NH⁷⁺ at a bond length of 0.8: a moment bootstrap for the energy, and which identities to add

An electron moves around two fixed nuclei on the z axis: A, of charge 7, at z = −0.4, and B, of charge 1, at z = 0.4. Its distances are a from A and b from B. E is the ground-state energy. In atomic units, without the constant Coulomb energy between A and B,
  H = −∇²/2 + V, with V = −7/a − 1/b.
A large variational calculation gives E ≈ −25.7525 (computed), and the continuum starts at 0. The task is to prove a lower bound without a basis set.

The configurations are |a − b| ≤ 0.8 ≤ a + b. Let c = (a² + b² − 0.64)/(2ab), the cosine of the angle between the directions to A and B. The lowest state is unique and has no nodes, so it is a function of a and b. With Δ = ∇²,
  |∇a|² = 1, |∇b|² = 1, ∇a·∇b = c, Δa = 2/a, Δb = 2/b.

Let ψ be the lowest state, ⟨X⟩ the mean of X with weight |ψ|², and g = ∇ ln ψ. For any function f, ⟨f(H − E)⟩ = 0, which after integrating by parts reads
  ⟨f|g|²/2 + f(V − E) − Δf/4⟩ = 0.
For any vector field Y, integrating by parts gives
  ⟨Y·g + div Y/2⟩ = 0,
where div(h∇v) = ∇h·∇v + hΔv. Here Y and ∇f must stay bounded near the charges, have no jumps, and grow at most like a power, so that no boundary term is left. The bootstrap keeps a few of these identities, forgets that they come from a wave function, and allows any probability distribution of the configuration and of g that satisfies them. The bound is the lowest energy of any allowed distribution. An identity that this distribution already satisfies can't improve it alone. One that it violates may not either, if other distributions tie with it. To prove a bound, add the identities with multipliers, so that f and Y become sums. Completing the square in g gives
  ⟨f(V − E) − Δf/4 + div Y/2 − |Y|²/(2f)⟩ ≤ 0, provided that f ≥ 0.
So if the function in these brackets is nowhere negative with E₀ in place of E, then (E − E₀)⟨f⟩ ≥ 0, and E ≥ E₀. “Proved” means that this was verified rigorously for all configurations by Bernstein subdivision. Proved bounds are rounded down, and the gaps and their percentages come from the bounds and E as printed. Limits are for ε → 0⁺, and a vanishing probability can still add to a mean that is large there. The distributions are rounded, so they meet even the kept identities only to within about 3% of their terms.

Each round scans a list of 18 simple identities for single additions, taking each f with its matching Y. It also looks for groups, by adding all the identities up to some degree and, if they gain, dropping the least useful in turn. It sets aside additions that gain too little, are numerically doubtful, or would bring more than 6 new identities or 17 in all. Of the rest it keeps the one with the largest estimate of ln(old gap/new gap)/(n + 1), even if another has a better bound. Here n is the number of identities added, and the gap is to the computed E. Any other additions shown are picked afterwards, and only if their bounds are worse and don't nearly tie. The tests on the distributions also come afterwards, and play no part in the choice.

Start with (1), (2) and (3):
  (1) f = 1: ⟨|g|²⟩/2 − 7⟨1/a⟩ − ⟨1/b⟩ − E = 0.
  (2) Y = ∇a: ⟨∇a·g⟩ + ⟨1/a⟩ = 0.
  (3) Y = ∇b: ⟨∇b·g⟩ + ⟨1/b⟩ = 0.
With f = 1 and Y = 7∇a + ∇b, E ≥ −32 is proved, which leaves a gap of 6.2 to the computed E.
The allowed distribution with the lowest energy is about this one (computed), which no wave function has:
  probability 1 at a = 0.2, b = 1 (on the axis, on the side of A), with g = −7∇a − ∇b
  probability 7ε at a = 0.8 + ε, b = ε (at B), with g = −7∇a − ∇b
  probability 3ε at a = ε, b = 0.8 + ε (at A), with g = −7∇a − ∇b

Round 1. Some of the candidate identities, tested on this distribution with E = −32:
  (4) f = b: ⟨b|g|²⟩/2 − ⟨1/b⟩/2 − 1 − 7⟨b/a⟩ − E⟨b⟩ = 0.
    Here the left side is 32.0 − 4.0 − 1.0 − 51.8 + 32.0 ≈ 7.2.
  (5) Y = b∇a: ⟨b∇a·g⟩ + ⟨b/a⟩ + ⟨c⟩/2 = 0.
    Here the left side is −8.00 + 7.40 + 0.50 ≈ −0.10.
  (6) Y = b∇b: ⟨b∇b·g⟩ + 3/2 = 0.
    Here the left side is −8.00 + 1.50 ≈ −6.50.
  (7) f = a: ⟨a|g|²⟩/2 − ⟨1/a⟩/2 − 7 − ⟨a/b⟩ − E⟨a⟩ = 0.
    Here the left side is 6.40 − 4.00 − 7.00 − 5.80 + 6.40 ≈ −4.00.
  (8) Y = a∇a: ⟨a∇a·g⟩ + 3/2 = 0.
    Here the left side is −1.60 + 1.50 ≈ −0.10.
  (9) Y = a∇b: ⟨a∇b·g⟩ + ⟨a/b⟩ + ⟨c⟩/2 = 0.
    Here the left side is −1.60 + 5.80 + 0.50 ≈ 4.70.
  (10) f = b²: ⟨b²|g|²⟩/2 − 3/2 − 7⟨b²/a⟩ − ⟨b⟩ − E⟨b²⟩ = 0.
    Here the left side is 32.0 − 1.5 − 48.4 − 1.0 + 32.0 ≈ 13.1.
  (11) Y = b²∇a: ⟨b²∇a·g⟩ + ⟨b²/a⟩ + ⟨bc⟩ = 0.
    Here the left side is −8.00 + 6.92 + 1.00 ≈ −0.08.
  (12) Y = b²∇b: ⟨b²∇b·g⟩ + 2⟨b⟩ = 0.
    Here the left side is −8.00 + 2.00 ≈ −6.00.
  (13) f = a²: ⟨a²|g|²⟩/2 − 3/2 − ⟨a²/b⟩ − 7⟨a⟩ − E⟨a²⟩ = 0.
    Here the left side is 1.28 − 1.50 − 4.52 − 1.40 + 1.28 ≈ −4.86.
  (14) Y = a²∇b: ⟨a²∇b·g⟩ + ⟨a²/b⟩ + ⟨ac⟩ = 0.
    Here the left side is −0.32 + 4.52 + 0.20 ≈ 4.40.
  (15) Y = a²∇a: ⟨a²∇a·g⟩ + 2⟨a⟩ = 0.
    Here the left side is −0.320 + 0.400 ≈ 0.080.
Adding identities to those kept so far would give (computed):
  (4), (5) and (6): E ≥ −26.2
  (7), (8) and (9): E ≥ −26.6
  (10), (11) and (12): E ≥ −27.2
  (13), (14) and (15): E ≥ −25.9
Keep (13), (14) and (15). Leaving one of them out would give, for example (computed):
  (13) and (14) alone: E ≥ −26.1
  (13) and (15) alone: no gain (meaning under about 1% of what is left to gain)
With f = 1 + 0.014a² and Y = (7 − 1.5a²)∇a + (0.031 + 1.53a²)∇b, E ≥ −25.952 is proved, which leaves a gap of 0.20.
The allowed distribution with the lowest energy is about this one (computed), which no wave function has:
  probability 0.5992 at a = 0.142, b = 0.942 (on the axis, on the side of A), with g = −6.97∇a − 0.062∇b
  probability 0.4 at a = 0.145, b = 0.655 (between A and B, on the side of A), with g = −6.97∇a − 0.063∇b
  probability 0.0008 at a = 6.4, b = 6.4 (in the midplane), with g = 34.6∇a − 39.8∇b
  probability 0.22ε at a = 0.8 + ε, b = ε (at B), with g = −5.99∇a − ∇b

Round 2. Some of the candidate identities, tested on this distribution with E = −25.952:
  (16) f = a²b: ⟨a²b|g|²⟩/2 − ⟨a²/b⟩/2 − 3⟨b⟩/2 − ⟨a²⟩ − 7⟨ab⟩ − ⟨ac⟩ − E⟨a²b⟩ = 0.
    Here the left side is 5.50 − 0.09 − 1.25 − 0.05 − 1.06 − 0.03 + 5.88 ≈ 8.90.
  (17) Y = a²b∇a: ⟨a²b∇a·g⟩ + 2⟨ab⟩ + ⟨a²c⟩/2 = 0.
    Here the left side is −1.14 + 0.30 + 0.02 ≈ −0.82.
  (18) Y = a²b∇b: ⟨a²b∇b·g⟩ + 3⟨a²⟩/2 + ⟨abc⟩ = 0.
    Here the left side is −1.19 + 0.08 + 0.07 ≈ −1.04.
  (7) as above.
    Here the left side is 3.61 − 3.49 − 7.00 − 0.36 + 3.85 ≈ −3.39.
  (8) as above.
    Here the left side is −1.02 + 1.50 ≈ 0.48.
  (9) as above.
    Here the left side is −0.226 + 0.356 + 0.100 ≈ 0.230.
  (5) as above.
    Here the left side is −5.80 + 5.78 + 0.10 ≈ 0.08.
Adding identities to those kept so far would give (computed):
  (7), (8) and (9): E ≥ −25.913
  (5): no gain
  (16), (17) and (18): E ≥ −25.828
  (8): E ≥ −25.937
Keep (16), (17) and (18). Leaving one of them out would give, for example (computed):
  (16) and (17) alone: E ≥ −25.866
  (16) and (18) alone: E ≥ −25.897
With f = 1 − 0.17a² + 0.06a²b and Y = (7 − 2.7a² + 1.4a²b)∇a + (0.0412 + 1.6a² − 1.1a²b)∇b, E ≥ −25.83 is proved, which leaves a gap of 0.078.
The allowed distribution with the lowest energy is about this one (computed), which no wave function has:
  probability 0.53191 at a = 0.163, b = 0.963 (on the axis, on the side of A), with g = −6.98∇a − 0.056∇b
  probability 0.4 at a = 0.235, b = 0.565 (between A and B, on the side of A), with g = −6.95∇a − 0.096∇b
  probability 0.061 at a = 0.32, b = 0.94 (on the side of A), with g = −6.94∇a − 0.1∇b
  probability 0.007 at a = 1.57, b = 0.77 (on the axis, on the side of B), with g = −4.32∇a − 2.73∇b
  probability 0.00009 at a = 3.5, b = 3.4 (on the side of B), with g = −22.8∇a + 18.5∇b
  probability 1.8ε at a = ε, b = 0.8 + ε (at A), with g = −7∇a − 0.041∇b

Round 3. Some of the candidate identities, tested on this distribution with E = −25.83:
  (11) as above.
    Here the left side is −4.76 + 4.89 + 0.32 ≈ 0.45.
  (6) as above.
    Here the left side is −2.33 + 1.50 ≈ −0.83.
  (9) as above.
    Here the left side is −0.124 + 0.292 + 0.087 ≈ 0.255.
Adding identities to those kept so far would give (computed):
  (11): E ≥ −25.772
  (6): E ≥ −25.817
  (9): E ≥ −25.784
Keep (11). With f = 1 − 0.0687a² + 0.17a²b and Y = (6.892 − 1.7a² + 0.17b² + 2.6a²b)∇a + (0.0528 + 1.5a² − 1.8a²b)∇b, E ≥ −25.773 is proved, which leaves a gap of 0.021.

Round 4. Adding identities to those kept so far would give (computed):
  (4), (7) and (9): E ≥ −25.7629
  (8): E ≥ −25.7714
  (4), (5) and (6): E ≥ −25.7670
  (5): E ≥ −25.7675
Keep (4), (7) and (9). Leaving one of them out would give, for example (computed):
  (4) and (7) alone: E ≥ −25.7653
  (4) and (9) alone: E ≥ −25.7674
With f = 1 + 0.056a + 0.04b − 0.5321a² + 0.22a²b and Y = (7.099 − 4.75a² + 0.24b² + 2.6a²b)∇a + (0.0484 + 0.17a + 0.98a² − 1.1a²b)∇b, E ≥ −25.7633 is proved, which leaves a gap of 0.011.
One more round was tried, but did not end in a better proved bound.

With 13 identities, the gap is 0.17% of the first one, and 0.042% of the binding energy.